Casimir inequalities for a spin-1 Heisenberg strip with five sites and two squares per cell

Each cell n ∈ ℤ has spins aₙ, bₙ, cₙ, dₙ and fₙ of length 1 (ħ = 1), and

H = Σₙ [3 (aₙ·bₙ + fₙ·aₙ₊₁) + 4 (aₙ·cₙ + dₙ·aₙ₊₁ + bₙ·dₙ + cₙ·fₙ + cₙ·dₙ)].

Bound the ground-state energy per cell, e, in exact rationals by adding angular momenta.

Bounds and percentage ranges are rounded outwards (lower ends down, upper ends up), but a fraction's decimal after ≈ is rounded to the nearest. The gap and percentages come from the printed bounds.

Averaged over n, let x = ⟨aₙ·bₙ + fₙ·aₙ₊₁⟩/2, y = ⟨aₙ·cₙ + dₙ·aₙ₊₁⟩/2, z = ⟨bₙ·dₙ + cₙ·fₙ⟩/2 and u = ⟨cₙ·dₙ⟩, so that e = 6x + 8y + 8z + 4u. A block here is two groups of spins, with one coupling inside each and one between them. The pairs in a group of total length A add up to [A(A + 1) − Σs(s + 1)]/2, and groups of lengths A ≥ B have a scalar product in [−B(A + 1), AB]. A block's lowest level, averaged over its images under the lattice's symmetries, is a linear inequality on the means, and a linear program combines these.

Single bonds give x ≥ −2, y ≥ −2, z ≥ −2 and u ≥ −2, so e ≥ −12 − 16 − 16 − 8 = −52.

Blocks of three spins:
- b₁·(a₁ + d₁) ≥ −1×(2 + 1), so x + z ≥ −3 (the last optimum had −4).
- a₂·(d₁ + c₂) ≥ −1×(2 + 1), so y ≥ −3/2 (was −2).
- c₁·(a₁ + f₁) ≥ −1×(2 + 1), so y + z ≥ −3 (was −4).
- c₁·(a₁ + d₁) ≥ −1×(2 + 1), so y + u ≥ −3 (was −4).
Then e = 6(x + z) + 2y + 2(y + z) + 4(y + u) ≥ −18 − 3 − 6 − 12 = −39. An optimal point is x = −3/2, y = −3/2, z = −3/2, u = −3/2.

Blocks of four spins:
- a₂·(d₁ + f₁ + c₂) ≥ −1×(3 + 1), so x + 2y ≥ −4 (was −9/2).
- c₁·(a₁ + d₁ + f₁) ≥ −1×(3 + 1), so y + z + u ≥ −4 (was −9/2).
Then e = 2(x + 2y) + 4(x + z) + 4(y + z + u) ≥ −8 − 12 − 16 = −36. An optimal point is x = −4/3, y = −4/3, z = −5/3, u = −1.

Blocks of five spins:
- a₂·(d₁ + f₁ + b₂ + c₂) ≥ −1×(4 + 1), so x + y ≥ −5/2 (was −8/3).
Then e = 3(x + y) + 3(x + z) + (y + z) + 4(y + z + u) ≥ −15/2 − 9 − 3 − 16 = −71/2 = −35.5. An optimal point is x = −5/4, y = −5/4, z = −7/4, u = −1. Such blocks of six gain nothing in x, y, z and u alone.

All two-group blocks of up to six among seven consecutive spins (ordered a₁, b₁, c₁, d₁, f₁, a₂, …), with 18 unknowns, stay at −71/2.

From above, take products of blocks in which two groups at full length are coupled to their least total spin. The projection theorem gives the moments, and a bond between blocks has their product. Periods of 1 and 2 cells were searched.
- Single spins, repeated every two cells: point a₁, d₁, f₁, b₂, c₂ up and b₁, c₁, a₂, d₂, f₂ down. Then x = −1, y = −1, z = −1 and u = −1, so e ≤ −26.
- Pairs: nothing lower was found.
- Up to five spins, repeated every two cells: couple a₁ + d₁ + f₁ (spin 3) with b₁ + c₁ (spin 2) to total spin 1, pointing up, so that, for example, ⟨a₁·b₁⟩ = −4/3, ⟨aᶻ₁⟩ = 2/3 and ⟨bᶻ₁⟩ = −1/2; likewise a₂ + d₂ + f₂ with b₂ + c₂, pointing down. Then x = (−2×4/3 − 2×4/9)/4 = −8/9, y = (−2×4/3 − 2×4/9)/4 = −8/9, z = −4/3 and u = −4/3, so e ≤ −256/9 ≈ −28.4444.

Numerically, weighted clusters of 8 spins certify e ≥ −33.352 (0.1 s for the best cluster tried), and a matrix-product state of bond dimension 32 certifies e ≤ −32.612 (3 s). The gap between the rational bounds −71/2 and −256/9 is 7.06, about 22% of |e| ≈ 32.612. By the numerical bounds, the rational lower bound's own error is 30 to 41% of that gap.

The matrix-product state has x = −1.2027, y = −1.1286, z = −1.4341 and u = −1.2237 (uncertified). Its excess over −71/2, which includes its own error, is the sum of each inequality's slack times its multiplier:

inequality | slack | multiplier | product
x + y ≥ −5/2 | 0.1687 | 3 | 0.5061
x + z ≥ −3 | 0.3632 | 3 | 1.0896
y + z ≥ −3 | 0.4373 | 1 | 0.4373
y + z + u ≥ −4 | 0.2136 | 4 | 0.8544

These products, from the rounded means, add up to 2.8874.

With coupling J on the y, z and u bonds, e = 6x + 2Jy + 2Jz + Ju. Other blocks then matter too:
- a₂·(f₁ + b₂) ≥ −1×(2 + 1), so x ≥ −3/2.

J | optimal x, y, z, u | e ≥
0 to 3 | −3/2, −1, −3/2, −3/2 | −9 − (13/2)J
3 to 12 | −5/4, −5/4, −7/4, −1 | −15/2 − 7J